The spinless Salpeter equation for a particle of mass 1 in a sum of two powers

In the continuum in three dimensions (ħ = c = 1), H = √(p² + 1) + V(r), with V = r³ + 15√r. Bound the lowest level E for ℓ = 0, 1 and 2. Gaps are relative to the kinetic energy, without the rest mass.

Bounds are rounded outwards (lower ones down, upper ones up). Gaps and other percentages come from the printed numbers.

Two local substitutes for the root give lower bounds. One is Herbst's inequality, which in the sector ℓ is |p| ≥ C/r with C = 2Γ(ℓ/2 + 1)²/Γ(ℓ/2 + ½)². It's applied after √(p² + 1) ≥ s|p| + √(1 − s²) for any s in [0, 1]. The other uses that the square root is operator monotone: for any φ(r), 1 + p² ≥ M = 1 + φ′ + (2ℓ + 2)φ/r − φ², so H ≥ V + √M if M ≥ 0. From above, the root lies below each tangent (1 + p² + μ²)/(2μ), which gives a Schrödinger operator, and Ritz's method can take it exactly in momentum space. All bounds are proved in interval arithmetic. Brackets show the gap to the best bound on the other side.

For ℓ = 0, where the kinetic energy is about 3.38 (uncertified):
- With C = 2/π and s = 0.97, V + 0.97C/r ≥ 9.795, with its minimum at r ≈ 0.19, and the mass adds about 0.243, so E ≥ 10.03 (67%).
- φ = 3.8/(1 + r) gives M = 1 + 7.6/(r(1 + r)) − 18.24/(1 + r)² and E ≥ 11.17 (34%), tightest at r ≈ 0.22.
- φ = 3.89/(1 + r) − 3.8e^(−10r) gives M = 1 + 7.78/(r(1 + r)) − 19.0221/(1 + r)² − 7.6e^(−10r)/r + 38e^(−10r) + 29.564e^(−10r)/(1 + r) − 14.44e^(−20r) and E ≥ 11.52 (23%), tightest at r ≈ 0.23.
- The best φ solves a Klein–Gordon problem: a validated node count shows 1 + p² ≥ max(11.87 − V, 0)², so E ≥ 11.87 (13%).
- The nonrelativistic tangent μ = 1 adds 1 to the level of p²/2 + V, at most 14.237, so E ≤ 15.24 (99.7%).
- The tangent μ = 4.5 adds about 2.361 to the level of p²/9 + V, at most 10.366, so E ≤ 12.73 (25%).
- The radial function e^(−5r) has ⟨V⟩ ≈ 7.942 and ⟨p²⟩ = 25, so Jensen's inequality would put its kinetic term below 5.100. Its momentum density, ∝ p²/(p² + 25)⁴, gives about 4.401, so E ≤ 12.35 (14%).
- Polynomials of 4, 6 and 8 terms times e^(−5r) give E ≤ 12.3082, 12.3060 and 12.3060 (3.1 s).
So 11.87 ≤ E ≤ 12.3060, a gap of 13%. The last Ritz step gained under 0.1% of that.

For ℓ = 1, where the kinetic energy is about 4.36 (uncertified):
- With C = π/2 and s = 0.98, V + 0.98C/r ≥ 13.313, with its minimum at r ≈ 0.34, and the mass adds about 0.199, so E ≥ 13.51 (36%).
- φ = 5.3e^(−0.5r) gives M = 1 + 21.2e^(−0.5r)/r − 2.65e^(−0.5r) − 28.09e^(−r) and E ≥ 14.37 (16%), tightest at r ≈ 0.37.
- φ = 0.6e^(−0.5r) + 21.1r e^(−2r) gives M = 1 + 2.4e^(−0.5r)/r − 0.3e^(−0.5r) − 0.36e^(−r) + 105.5e^(−2r) − 42.2r e^(−2r) − 25.32r e^(−2.5r) − 445.21r²e^(−4r) and E ≥ 14.75 (7.3%), tightest at r ≈ 0.38.
- The best φ gives E ≥ 14.88 (4.3%).
- The nonrelativistic tangent μ = 1 adds 1 to the level of p²/2 + V, at most 18.310, so E ≤ 19.31 (102%).
- The tangent μ = 5.4 adds about 2.793 to the level of p²/10.8 + V, at most 12.603, so E ≤ 15.40 (12%).
- The radial function r e^(−5.8r) has ⟨V⟩ ≈ 9.740 and ⟨p²⟩ = 33.64, so Jensen's inequality would put its kinetic term below 5.886. Its momentum density, ∝ p⁴/(p² + 33.64)⁶, gives about 5.366, so E ≤ 15.11 (5.3%).
- Polynomials of 4, 6 and 8 terms times r e^(−8r) give E ≤ 15.0681, 15.0678 and 15.0678 (3.5 s).
So 14.88 ≤ E ≤ 15.0678, a gap of 4.3%. The last Ritz step gained under 0.1% of that.

For ℓ = 2, where the kinetic energy is about 5.17 (uncertified):
- With C = 8/π and s = 0.99, V + 0.99C/r ≥ 15.75, with its minimum at r ≈ 0.47, and the mass adds about 0.141, so E ≥ 15.89 (24%).
- φ = 7e^(−0.5r) gives M = 1 + 42e^(−0.5r)/r − 3.5e^(−0.5r) − 49e^(−r) and E ≥ 16.56 (11%), tightest at r ≈ 0.50.
- φ = 7.7e^(−0.5r) − 7.6e^(−5r) gives M = 1 + 46.2e^(−0.5r)/r − 3.85e^(−0.5r) − 59.29e^(−r) − 45.6e^(−5r)/r + 38e^(−5r) + 117.04e^(−5.5r) − 57.76e^(−10r) and E ≥ 16.78 (7.1%), tightest at r ≈ 0.53.
- The best φ gives E ≥ 17.051 (1.9%).
- The nonrelativistic tangent μ = 1 adds 1 to the level of p²/2 + V, at most 21.7756, so E ≤ 22.776 (111%).
- The tangent μ = 6.2 adds about 3.1806 to the level of p²/12.4 + V, at most 14.2413, so E ≤ 17.422 (7.2%).
- The radial function r² e^(−6.6r) has ⟨V⟩ ≈ 10.9493 and ⟨p²⟩ = 43.56, so Jensen's inequality would put its kinetic term below 6.6754. Its momentum density, ∝ p⁶/(p² + 43.56)⁸, gives about 6.2393, so E ≤ 17.189 (2.7%).
- Polynomials of 4, 6 and 8 terms times r² e^(−10r) give E ≤ 17.14938, 17.14910 and 17.14908 (3.6 s).
So 17.051 ≤ E ≤ 17.14908, a gap of 1.9%. The last Ritz step gained under 0.1% of that.

The step from ℓ = 0 to ℓ = 1 is therefore between 2.57 and 3.20.